Density-matrix conditions for a C₈H₆ hydrocarbon with one triangle and one square in the Pariser–Parr–Pople model

The molecule is C₈H₆, with the SMILES C=C1C=C1C1=CC=C1. Its eight carbons, numbered in that order, have one π orbital each, and the nine bonds are 1–2–…–8, 2–4 and 5–8. The Hamiltonian is H = −Σ tᵢⱼhᵢⱼ + U Σ nᵢ↑nᵢ↓ + Σ Vᵢⱼ(nᵢ − 1)(nⱼ − 1), where hᵢⱼ = Σσ (c†ᵢσ cⱼσ + h.c.) hops along a bond. The hopping tᵢⱼ is 2.6 eV on 1–2 and 3–4, 2.2 eV on 2–3, 2–4 and 4–5, and 2.4 eV on the other bonds, with U = 11.26 eV. The geometry is idealized as flat, with bonds of 1.4 Å, regular rings and radial bonds from the rings; 2–4–5–6 is trans. The last sum has each pair of atoms once. At r Å apart, Vᵢⱼ is Ohno's form U/√(1 + (Ur/14.4)²) rounded to 0.01 eV, which at the shortest distances gives 7.59 eV at 1.40 Å, 6.11 eV at 1.98 Å and 4.99 eV at 2.59 Å.

We bound E₀, the lowest energy of this finite lattice model with eight π electrons and any spin, by minimizing ⟨H⟩ under conditions that every two-electron density matrix obeys. The dual solutions are verified in interval arithmetic.

Bounds are rounded outwards (lower ones down, upper ones up). Gaps, gains and their percentages come from the printed numbers.

The Hückel levels are −5.742, −4.495, −1.285, 0 (twice), 2.805, 3.504 and 5.214 eV, so eight free electrons leave an open shell, with two in the two orbitals at 0 eV. The best determinant found, which breaks spin symmetry with |n↑ − n↓| up to 0.65, gives E₀ ≤ −15.760 eV and a Lanczos vector of spin 0 over 4900 determinants gives E₀ ≤ −16.676 eV, a correlation energy of 0.916 eV.

Averaged over spin rotations, the one- and two-electron density matrices have 1108 distinct entries, which fix ⟨H⟩ and are tied by ⟨Σnᵢ⟩ = 8 and ⟨c†c(Σnᵢ − 8)⟩ = 0. Condition D asks for ⟨A†A⟩ ≥ 0 for every combination A of products cc, which gives blocks of 36 singlet and 28 triplet pairs. Alone, it lets all 28 electron pairs take the ground state of two electrons with the one-body terms divided by 7, after the products of charges are expanded. That energy is at least −8.1703 eV for a singlet and −8.1698 eV for a triplet, so E₀ ≥ 146.03 + 28×(−8.1703) = −82.7384 eV. This puts 4.14 electrons in one orbital.

Q does the same for c†c†, and G for c†c less a constant, with 64 charge and 64 spin operators. T1 and T2 ask for ⟨A†A + AA†⟩ ≥ 0 with A made of ccc or of c†cc, in which three-electron terms cancel. Here their terms lie on at most two atoms or on one of the 11 connected triples.

conditions | largest block | seconds | E₀ ≥ | gap/correlation energy
DQ | 36 | 1.2 | −44.881 | 3079%
DG | 64 | 3.4 | −16.949 | 30%
DQG | 64 | 3.9 | −16.883 | 23%
DQG + T1 | 78 | 4.8 | −16.804 | 14%
DQG + T2 terms within a bond | 64 | 4.2 | −16.883 | 23%
DQG + T2 terms on any two atoms | 176 | 6.6 | −16.847 | 19%
DQG + T1 + T2 | 242 | 15 | −16.757 | 8.8%

The optima found violate the missing conditions by these lowest eigenvalues, for A with a unit vector of coefficients over distinct products of spin orbitals.

optimum | Q (singlet, triplet) | G (charge, spin) | T1 (spin ½, 3/2) | T2 (spin ½, 3/2)
D | −3.0, −3.0 | −12, −12 | −3.0, −1.0 | −9.3, −9.3
DQ | imposed | −3.0, −2.1 | −0.50, −0.50 | −3.0, −1.2
DG | −0.075, −0.0052 | imposed | −0.040, −0.0094 | −0.044, −0.015
DQG | imposed | imposed | −0.0069, −0.0087 | −0.012, −0.016
DQG + T1 | imposed | imposed | imposed | −0.0071, −0.0094

A most violated T2 operator at the DQG optimum has 0%, 69% and 31% of its weight on one, two and three atoms. Of the 0.126 eV that T1 and T2 gain together, T1 alone brings 63% and T2 within bonds 0%. Taking one block out of DQG lowers its unrounded bound (in eV) by 23.049 for G's charge block, 0.234 for G's spin block, 0.056 for Q's singlets, 0.050 for D's singlets, 0.013 for D's triplets and 0.002 for Q's triplets. Some of the uncertified optimal moments compare with the trial state's as follows.

moment | DQ | DQG | all five | trial state
⟨n₁⟩ | 1.000 | 1.111 | 1.115 | 1.121
⟨n₂⟩ | 1.000 | 0.997 | 0.998 | 1.000
⟨n₃⟩ | 1.000 | 0.929 | 0.929 | 0.928
⟨n₄⟩ | 1.000 | 0.942 | 0.946 | 0.946
⟨n₅⟩ | 1.000 | 1.026 | 1.018 | 1.013
⟨n₁↑n₁↓⟩ | 0.000 | 0.220 | 0.226 | 0.231
⟨n₂↑n₂↓⟩ | 0.000 | 0.183 | 0.192 | 0.194
⟨n₃↑n₃↓⟩ | 0.000 | 0.123 | 0.132 | 0.137
⟨n₄↑n₄↓⟩ | 0.000 | 0.156 | 0.167 | 0.170
⟨n₅↑n₅↓⟩ | 0.000 | 0.161 | 0.162 | 0.159
⟨h₁₂⟩ | 0.000 | 1.671 | 1.694 | 1.716
⟨h₂₃⟩ | 0.000 | 0.681 | 0.651 | 0.627
⟨h₂₄⟩ | 0.000 | 0.511 | 0.511 | 0.502
⟨h₃₄⟩ | 0.000 | 1.469 | 1.502 | 1.543
⟨h₄₅⟩ | 0.000 | 0.886 | 0.862 | 0.816
⟨S₁·S₂⟩ | 0.000 | −0.408 | −0.406 | −0.411
⟨S₂·S₃⟩ | 0.000 | −0.077 | −0.057 | −0.047
⟨S₂·S₄⟩ | 0.000 | −0.020 | −0.018 | −0.014
⟨S₃·S₄⟩ | 0.000 | −0.331 | −0.330 | −0.338
natural occupation 3 | 1.000 | 1.888 | 1.889 | 1.901
natural occupation 4 | 1.000 | 1.009 | 1.007 | 1.003
natural occupation 5 | 1.000 | 0.999 | 0.999 | 0.998
natural occupation 6 | 1.000 | 0.085 | 0.085 | 0.081

As the electron number N varies, the first three rungs give these lower bounds.

N | best determinant | trial spin | E₀ ≤ | DQ | DG | DQG | last gap/correlation energy
6 | −14.979 | 0 | −15.745 | −26.174 | −15.967 | −15.923 | 23%
7 | −18.020 | 1/2 | −18.754 | −37.700 | −19.311 | −19.202 | 61%
8 | −15.760 | 0 | −16.676 | −44.881 | −16.949 | −16.883 | 23%
9 | −6.878 | 1/2 | −7.676 | −27.214 | −8.289 | −7.974 | 37%
10 | 8.208 | 0 | 7.260 | −4.914 | 6.753 | 7.139 | 13%